Casimir inequalities for the spin-½ Heisenberg meta-phenylene chain

Each cell n ∈ ℤ has spins aₙ, bₙ, cₙ, dₙ, fₙ and gₙ of length ½ (ħ = 1), and

H = Σₙ [aₙ·bₙ + bₙ·cₙ + cₙ·fₙ + fₙ·gₙ + aₙ·dₙ + dₙ·gₙ − gₙ·aₙ₊₁].

Bound the ground-state energy per cell, e, in exact rationals by adding angular momenta.

Bounds and percentage ranges are rounded outwards (lower ends down, upper ends up), but a fraction's decimal after ≈ is rounded to the nearest. The gap and percentages come from the printed bounds.

Averaged over n, let x = ⟨aₙ·bₙ + fₙ·gₙ⟩/2, y = ⟨bₙ·cₙ + cₙ·fₙ⟩/2, z = ⟨aₙ·dₙ + dₙ·gₙ⟩/2 and u = ⟨gₙ·aₙ₊₁⟩, so that e = 2x + 2y + 2z − u. A block here is two groups of spins, with one coupling inside each and one between them. The pairs in a group of total length A add up to [A(A + 1) − Σs(s + 1)]/2, and groups of lengths A ≥ B have a scalar product in [−B(A + 1), AB]. A block's lowest level, averaged over its images under the lattice's symmetries, is a linear inequality on the means, and a linear program combines these.

Single bonds give x ≥ −3/4, y ≥ −3/4, z ≥ −3/4 and u ≤ 1/4, so e ≥ −3/2 − 3/2 − 3/2 − 1/4 = −19/4 = −4.75.

Blocks of three spins:
- g₁·(d₁ + f₁) ≥ −½×(1 + 1), so x + z ≥ −1 (the last optimum had −3/2).
- c₁·(b₁ + f₁) ≥ −½×(1 + 1), so y ≥ −1/2 (was −3/4).
Then e = 2(x + z) + 2y − u ≥ −2 − 1 − 1/4 = −13/4 = −3.25. An optimal point is x = −1/2, y = −1/2, z = −1/2, u = 1/4. Such blocks of four, five or six gain nothing in x, y, z and u alone.

All two-group blocks of up to six among seven consecutive spins (ordered a₁, b₁, c₁, d₁, f₁, g₁, a₂, …), with 22 unknowns, stay at −13/4.

From above, take products of blocks in which two groups at full length are coupled to their least total spin. The projection theorem gives the moments, and a bond between blocks has their product. Periods of 1 and 2 cells were searched.
- Single spins, repeated every cell: point a₁, c₁, g₁ up and b₁, d₁, f₁ down. Then x = −1/4, y = −1/4, z = −1/4 and u = 1/4, so e ≤ −7/4 = −1.75.
- Pairs, repeated every cell: couple a₁ with d₁ to a singlet, so that ⟨a₁·d₁⟩ = −3/4; likewise b₁ with c₁; likewise f₁ with g₁. Then x = (0 − 3/4)/2 = −3/8, y = (−3/4 + 0)/2 = −3/8, z = (0 − 3/4)/2 = −3/8 and u = 0, so e ≤ −9/4 = −2.25.
- Up to five spins, repeated every cell: couple a₁ + g₁ (spin 1) with d₁ to total spin ½, pointing up, so that, for example, ⟨a₁·d₁⟩ = −1/2, ⟨aᶻ₁⟩ = 1/3 and ⟨dᶻ₁⟩ = −1/6; likewise b₁ + f₁ with c₁, pointing down. Then x = −1/9, y = −1/2, z = −1/2 and u = 1/9, so e ≤ −7/3 ≈ −2.3333.

Numerically, weighted clusters of 13 spins certify e ≥ −2.8762 (0.3 s for the best cluster tried), and a matrix-product state of bond dimension 32 certifies e ≤ −2.8706 (0.9 s). The gap between the rational bounds −13/4 and −7/3 is 0.917, about 32% of |e| ≈ 2.8706. By the numerical bounds, the rational lower bound's own error is 40 to 42% of that gap.

The matrix-product state has x = −0.4516, y = −0.4677, z = −0.4557 and u = 0.1206 (uncertified). Its excess over −13/4 is the sum of each inequality's slack times its multiplier:

inequality | slack | multiplier | product
x + z ≥ −1 | 0.0927 | 2 | 0.1854
y ≥ −1/2 | 0.0323 | 2 | 0.0646
u ≤ 1/4 | 0.1294 | 1 | 0.1294

These products, from the rounded means, add up to 0.3794.